Free energy of the general five-state clock model on the square lattice

The infinite square lattice has a site at each integer (x,y). Bonds join sites that differ by (1,0) or (0,1). Each site has an arrow at 0 to 4 times 72°. δᵢⱼ is 1 for parallel arrows, aᵢⱼ is 1 for arrows 72° apart, and both are otherwise 0. The Boltzmann weight has a factor (5/2)^δᵢⱼ · (2/3)^aᵢⱼ for each bond. Z sums these weights on a box of N sites with free boundaries. Bound p = lim (ln Z)/N, which is −βf per site.

Bounds are rounded outwards (lower ones down, upper ones up). Gaps and percentages come from the printed numbers.

Give the states 0, 1, 2, 3, 4 independent probabilities (1/120, 11/12, 1/120, 1/30, 1/30) on every site. By Gibbs–Bogoliubov, p is at least any state's entropy plus its mean log weight, here 0.3863 + 1.6853 ln(5/2) + 0.0678 ln(2/3), so p ≥ 1.9030.

Order the sites by y, then x, and write the weight as a product of one factor W per site, which depends on that site and on a few earlier ones, its shield. Summing over the last site turns its W into a number R(shield), and so on backwards, so each site multiplies Z by between min R and max R. Moving a positive factor from some sites in one W to their translates in another leaves p unchanged, and can make R more even. Site 0 is the origin, and its shield is the first k of 1, 2, … = (−1,0), (0,−1), (1,−1), (2,−1), (3,−1), (−2,0), (4,−1). Shield states are listed up to rotations and reflections of all the spins together.

With nothing moved, only the sites that interact with site 0 matter.
W = (5/2)^(δ₀₁ + δ₀₂) · (2/3)^(a₀₁ + a₀₂), so R(00) = 25/4 + 2×4/9 + 2 = 329/36, R(01) = 2×5/3 + 2×2/3 + 1 = 17/3, R(02) = 2×5/2 + 4/9 + 2×2/3 = 61/9.
Hence 17/3 ≤ e^p ≤ 329/36, and 1.734 ≤ p ≤ 2.213.

At k = 3, move factors from 1,2 to 0,3 and 2,3 to 1,0.
W = (5/2)^(δ₀₁ + δ₀₂) · (2/3)^(a₀₁ + a₀₂) · (11/8)^(δ₀₃ − δ₁₂) · (8/7)^(δ₀₁ − δ₂₃) · (5/6)^(a₀₃ − a₁₂), so R(000) = 7.994, R(001) = 6.430, R(002) = 7.393, R(010) = 7.476, R(011) = 1.667 + 2.406 + 0.583 + 1.050 + 0.700 = 6.406, R(012) = 6.852, R(013) = 7.269, R(014) = 6.805, R(020) = 3.9286 + 0.3704 + 2.5000 + 0.6667 + 0.5556 ≈ 8.021, R(021) = 6.409, R(022) = 6.901, R(023) = 6.857, R(024) = 6.798.
Hence, rounding outwards, 6.406 ≤ e^p ≤ 8.022, and 1.857 ≤ p ≤ 2.083.

At k = 4, move factors from 1,2 to 0,3; 1,3 to 0,4 and 2,3 to 1,0.
W = (5/2)^(δ₀₁ + δ₀₂) · (2/3)^(a₀₁ + a₀₂) · (7/5)^(δ₀₃ − δ₁₂) · (7/6)^(δ₀₄ − δ₁₃) · (14/13)^(δ₀₁ − δ₂₃) · (5/6)^(a₀₃ − a₁₂) · (10/11)^(a₀₁ − a₂₃). The 63 sums run from R(0112) = 1.667 + 2.364 + 0.722 + 1.114 + 0.675 = 6.542 to R(0230) = 3.45513 + 0.44444 + 2.29167 + 1.02667 + 0.55556 ≈ 7.773.
Hence, rounding outwards, 6.542 ≤ e^p ≤ 7.774, and 1.878 ≤ p ≤ 2.051.

Next, arbitrary moved factors are optimized for each side separately, the lower one by a local search. The upper bound is then the Markov entropy decomposition, which replaces the entropy per site by that of a site given its shield. Gaps are relative to Δ = p − 1.6516, the gain over uniformly random states, which is 0.318 at the midpoint of the best bounds.
k | shield states | p ≥ | p ≤ | gap/Δ | time
2 | 3 | 1.924 | 2.213 | 91% | 0.2 s
3 | 13 | 1.937 | 2.074 | 43% | 0.3 s
4 | 63 | 1.942 | 2.020 | 25% | 0.5 s
5 | 313 | 1.943 | 2.016 | 23% | 1 s
6 | 1,563 | 1.943 | 1.997 | 17% | 17 s
7 | 7,813 | 1.948 | 1.992 | 14% | 17 s

Adding (1,−1) at k = 3 divides the gap by 2.1, while adding (3,−1) at k = 5 removes 6.4% of it. The Bethe approximation, 1.9376, lies 3.3% of Δ below the best lower bound. At k = 5, the upper bound is 2.213 with nothing moved, no better with one-site factors, 2.022 with pairs and 2.016 with triples, as with all factors.

The local distribution that attains the k = 7 upper bound has, uncertified, ⟨δᵢⱼ⟩ = 0.613 and ⟨aᵢⱼ⟩ = 0.116, against 0.843 and 0.034 in the product state. With the weight (2/3)^(aᵢⱼ) changed to w^(aᵢⱼ), the bounds on p are these.
w | product state ≥ | k = 5 ≥ | k = 5 ≤
1/3 | 1.887 | 1.902 | 1.952
1/2 | 1.892 | 1.914 | 1.973
3/5 | 1.897 | 1.928 | 1.996
2/3 | 1.903 | 1.943 | 2.016
3/4 | 1.912 | 1.983 | 2.046
4/5 | 1.919 | 2.015 | 2.067
7/8 | 1.933 | 2.063 | 2.101